Sturmian bounds for He₃H⁶⁺ as a square

Nuclei 1–4, of charges 1, 2, 2, 2, are fixed in order around a square of side 2 about the origin of the xy plane, with 1 on the x axis. An electron in ℝ³, at distances r₁, …, r₄ from them, has H = −½Δ − 1/r₁ − 2/r₂ − 2/r₃ − 2/r₄ in atomic units. We enclose its ground energy E.

Bounds are rounded outwards (lower ones down, upper ones up), and the ratios Mv/v up for E's lower bound and down for its upper one. Gaps and percentages of −E come from the printed bounds.

The point group C₂v makes the sites within {2,4} equivalent. The table gives the distances Rᵢⱼ, the potential of the other charges Zⱼ, and ⟨H⟩ (rounded up) in each nucleus's own 1s orbital. Distances, overlaps and matrices are shown rounded, but used unrounded.
site | to 1 | to 2 | to 3 | to 4 | Σ Zⱼ/Rᵢⱼ | 1s energy
1 | 0 | 2 | 2.83 | 2 | 2.71 | −3.08
2 | 2 | 0 | 2 | 2.83 | 2.21 | −4.20
3 | 2.83 | 2 | 0 | 2 | 2.35 | −4.35
Site 3 gives E ≤ −4.35, and merging all 7 units of charge gives E ≥ −24.5.

In the inner product of −½Δ + k²/2, k/rᵢ = Σₙ Pᵢₙ/n, where Pᵢₙ projects on the n² Sturmians of shell n about site i (hydrogen orbitals, all with exponent k). So H ≥ −k²/2 exactly when K = Σ ZᵢPᵢₙ/n is at most k (Birman–Schwinger). Past shell N, replacing 1/n by 1/(N+1) raises K and gives a lower bound on E, while replacing it by 0 gives an upper bound. As Σₙ Pᵢₙ = 1, either leaves a finite matrix.

For N = 1, K ≤ 3.5 + ½Σ ZᵢPᵢ₁, and that sum's nonzero eigenvalues are those of Mᵢⱼ = S(Rᵢⱼ)Zⱼ, with the overlap S(R) = (1+kR)e^(−kR). For a positive v, the top one lies between the least and greatest (Mv)ᵢ/vᵢ (Collatz–Wielandt). At k = 4.6, S(2) = 0.0010 and the rest are under 0.0005. With v = 1 the greatest ratio is 2.005. So K ≤ 3.5 + 2.005/2 ≤ 4.6, and E ≥ −10.58.
For the upper bound, K ≥ Σ ZᵢPᵢ₁. At k = 2.2, S(2) = 0.066 and S(2.83) = 0.014. Here are M, with its columns summed over equivalent sites, and a v:
M | 1 | 2,4 | 3 | v | Mv/v
1 | 1 | 0.265 | 0.029 | 1 | 2.204
2 | 0.066 | 2.029 | 0.133 | 4 | 2.210
3 | 0.014 | 0.265 | 2 | 5 | 2.215
So K reaches 2.204 ≥ 2.2, and E ≤ −2.42.

More shells, with k tuned, give these bounds in interval arithmetic. Only functions invariant under C₂v are needed, as the ground state is positive.
N | functions | tail 7/(N+1) | lower | upper | gap/(−E) | time
1 | 3 | 7/2 | −10.2 | −2.4 | 170% | 30 ms
2 | 10 | 7/3 | −6.77 | −2.93 | 84% | 20 ms
3 | 24 | 7/4 | −5.45 | −3.68 | 39% | 20 ms
4 | 46 | 7/5 | −4.95 | −4.18 | 17% | 30 ms
6 | 124 | 1 | −4.71 | −4.47 | 5.2% | 40 ms
8 | 260 | 7/9 | −4.66 | −4.54 | 2.6% | 90 ms
12 | 770 | 7/13 | −4.623 | −4.586 | 0.80% | 0.8 s
16 | 1704 | 7/17 | −4.615 | −4.597 | 0.39% | 5.0 s
From N = 8 to 16 the gap falls like N^−2.7. The upper bound passes site 3's −4.35 by N = 6. An uncertified Ritz calculation in 235 Gaussians gives −4.608.

A cut only misprices the weight beyond it. Here, uncertified, are the N = 16 trial state's weights ⟨Pᵢₙ⟩ in percent, the Gaussians' ⟨1/rᵢ⟩ = −∂E/∂Zᵢ, and the same derivative of the N = 2 lower bound.
site | n=1 | 2 | 3 | 4 | 5 | 6 | n>6 | ⟨1/rᵢ⟩ | at N=2
1 | 0.9 | 4.5 | 15.2 | 26.6 | 22.0 | 9.2 | 21.6 | 0.464 | 1.20
2 | 17.0 | 10.8 | 16.4 | 22.7 | 15.0 | 4.8 | 13.3 | 0.786 | 1.82
3 | 44.7 | 18.1 | 13.3 | 10.7 | 5.8 | 2.3 | 5.1 | 1.28 | 2.37
So ⟨−½Δ⟩ ≈ −4.608 + 0.464 + 4×0.786 + 2×1.28 ≈ 1.6. Cutting only some sites from 12 shells to 2 drops the lower bound from −4.623 to −5.963 for {2,4} (29% of −E), −4.949 for {3} (7.1%) and −4.916 for {1} (6.4%).

Changing the charge of {3}, at N = 12:
charge | E
0.5 | [−3.596, −3.557]
1 | [−3.871, −3.832]
1.5 | [−4.176, −4.139]
2 | [−4.623, −4.586]
2.5 | [−5.579, −5.487]
3 | [−6.95, −6.77]
E is concave in it, with slope −⟨1/r₃⟩. So the chords from 2 to 1.5 and 2.5 prove 0.82 ≤ ⟨1/r₃⟩ ≤ 1.99.